Diamagnetism and the Landau bound combined

(a) A particle in the plane has H = Π² + V, where Π = p − A and ħ = 2m = 1. The field curl A is B = 4r² − 1, and V = r². Enclose its lowest energy E₀ over all angular momenta.
(b) As in (a), with B = 6r² − 1.
(c) As in (a), with B = 8r² − 1.

Bounds are rounded outwards (lower ones down, upper ones up). Gaps and percentages come from the rounded numbers as printed.

(a) As [Π₁, Π₂] = iB, Π² − B is a square. By the diamagnetic inequality also Π² ≥ div W − W² for any radial field W, with div W = W′ + W/r. Mixing them in shares θ and 1 − θ gives H ≥ U = V + θB + (1 − θ)(div W − W²).

θ = 1 has U = 5r² − 1, and so E₀ ≥ −1.

θ = 0 with W = r has
  U = r² + (2 − r²) = 2
so E₀ ≥ 2.

θ = 1/4 with W = 8r/5 has
  U = r² + (1/4)(4r² − 1) + (3/4)(16/5 − 64r²/25) = 2r²/25 + 43/20
  U − 43/20 = 2r²/25 ≥ 0
so E₀ ≥ 43/20 = 2.15.

Upper bound. Take A azimuthal, of size r³ − r/2. Radial states see the potential r⁶ − r⁴ + 5r²/4. Take ψ = (1 + r²)φ with φ = e^(−3r²/2), so that ψ′/φ = −3r³ − r. Averaging over the normalized φ², ⟨rⁿ⁺²⟩/⟨rⁿ⟩ = (n + 2)/6, so ⟨r²⟩ = 1/3, ⟨r⁴⟩ = 2/9, ⟨r⁶⟩ = 2/9, ⟨r⁸⟩ = 8/27 and ⟨r¹⁰⟩ = 40/81. Then
  norm = ⟨r⁴ + 2r² + 1⟩ = 2/9 + 2/3 + 1 = 17/9
  kinetic = ⟨9r⁶ + 6r⁴ + r²⟩ = 2 + 4/3 + 1/3 = 11/3
  potential = ⟨r¹⁰ + r⁸ + r⁶/4 + 3r⁴/2 + 5r²/4⟩ = 40/81 + 8/27 + 1/18 + 1/3 + 5/12 = 517/324
and E₀ ≤ (11/3 + 517/324)/(17/9) = 1705/612 < 2.786.

So 2.150 ≤ E₀ ≤ 2.786, a gap of 29% of ⟨Π²⟩ (2.20). Numerically (uncertified) E₀ ≈ 2.7610. On the same scale the lower bounds −1.000, 2.000 and 2.150 miss it by 171%, 35% and 28%, and the upper by 1.1%.

(b) θ = 1 has U = 7r² − 1, and so E₀ ≥ −1.

θ = 0 with W = r has
  U = r² + (2 − r²) = 2
so E₀ ≥ 2.

θ = 1/3 with W = 21r/10 has
  U = r² + (1/3)(6r² − 1) + (2/3)(21/5 − 441r²/100) = 3r²/50 + 37/15
  U − 37/15 = 3r²/50 ≥ 0
so E₀ ≥ 37/15 > 2.466.

Upper bound. Take A azimuthal, of size 3r³/2 − r/2. Radial states see the potential 9r⁶/4 − 3r⁴/2 + 5r²/4. Take ψ = (1 + 3r²/2)φ with φ = e^(−15r²/8), so that ψ′/φ = −45r³/8 − 3r/4. Averaging over the normalized φ², ⟨rⁿ⁺²⟩/⟨rⁿ⟩ = 2(n + 2)/15, so ⟨r²⟩ = 4/15, ⟨r⁴⟩ = 32/225, ⟨r⁶⟩ = 128/1125, ⟨r⁸⟩ = 2048/16875 and ⟨r¹⁰⟩ = 8192/50625. Then
  norm = ⟨9r⁴/4 + 3r² + 1⟩ = 8/25 + 4/5 + 1 = 53/25
  kinetic = ⟨2025r⁶/64 + 135r⁴/16 + 9r²/16⟩ = 18/5 + 6/5 + 3/20 = 99/20
  potential = ⟨81r¹⁰/16 + 27r⁸/8 + 9r⁶/16 + 9r⁴/4 + 5r²/4⟩ = 512/625 + 256/625 + 8/125 + 8/25 + 1/3 = 3649/1875
and E₀ ≤ (99/20 + 3649/1875)/(53/25) = 51721/15900 < 3.253.

So 2.466 ≤ E₀ ≤ 3.253, a gap of 29% of ⟨Π²⟩ (2.76). Numerically (uncertified) E₀ ≈ 3.2215. On the same scale the lower bounds −1.000, 2.000 and 2.466 miss it by 153%, 44% and 27%, and the upper by 1.1%.

(c) θ = 1 has U = 9r² − 1, and so E₀ ≥ −1.

θ = 0 with W = r has
  U = r² + (2 − r²) = 2
so E₀ ≥ 2.

θ = 1/3 with W = 7r/3 has
  U = r² + (1/3)(8r² − 1) + (2/3)(14/3 − 49r²/9) = r²/27 + 25/9
  U − 25/9 = r²/27 ≥ 0
so E₀ ≥ 25/9 > 2.77.

Upper bound. Take A azimuthal, of size 2r³ − r/2. Radial states see the potential 4r⁶ − 2r⁴ + 5r²/4. Take ψ = (1 + 3r²/2)φ with φ = e^(−2r²), so that ψ′/φ = −6r³ − r. Averaging over the normalized φ², ⟨rⁿ⁺²⟩/⟨rⁿ⟩ = (n + 2)/8, so ⟨r²⟩ = 1/4, ⟨r⁴⟩ = 1/8, ⟨r⁶⟩ = 3/32, ⟨r⁸⟩ = 3/32 and ⟨r¹⁰⟩ = 15/128. Then
  norm = ⟨9r⁴/4 + 3r² + 1⟩ = 9/32 + 3/4 + 1 = 65/32
  kinetic = ⟨36r⁶ + 12r⁴ + r²⟩ = 27/8 + 3/2 + 1/4 = 41/8
  potential = ⟨9r¹⁰ + 15r⁸/2 + 13r⁶/16 + 7r⁴/4 + 5r²/4⟩ = 135/128 + 45/64 + 39/512 + 7/32 + 5/16 = 1211/512
and E₀ ≤ (41/8 + 1211/512)/(65/32) = 59/16 < 3.69.

So 2.77 ≤ E₀ ≤ 3.69, a gap of 28% of ⟨Π²⟩ (3.24). Numerically (uncertified) E₀ ≈ 3.641. On the same scale the lower bounds −1.00, 2.00 and 2.77 miss it by 143%, 51% and 27%, and the upper by 1.5%.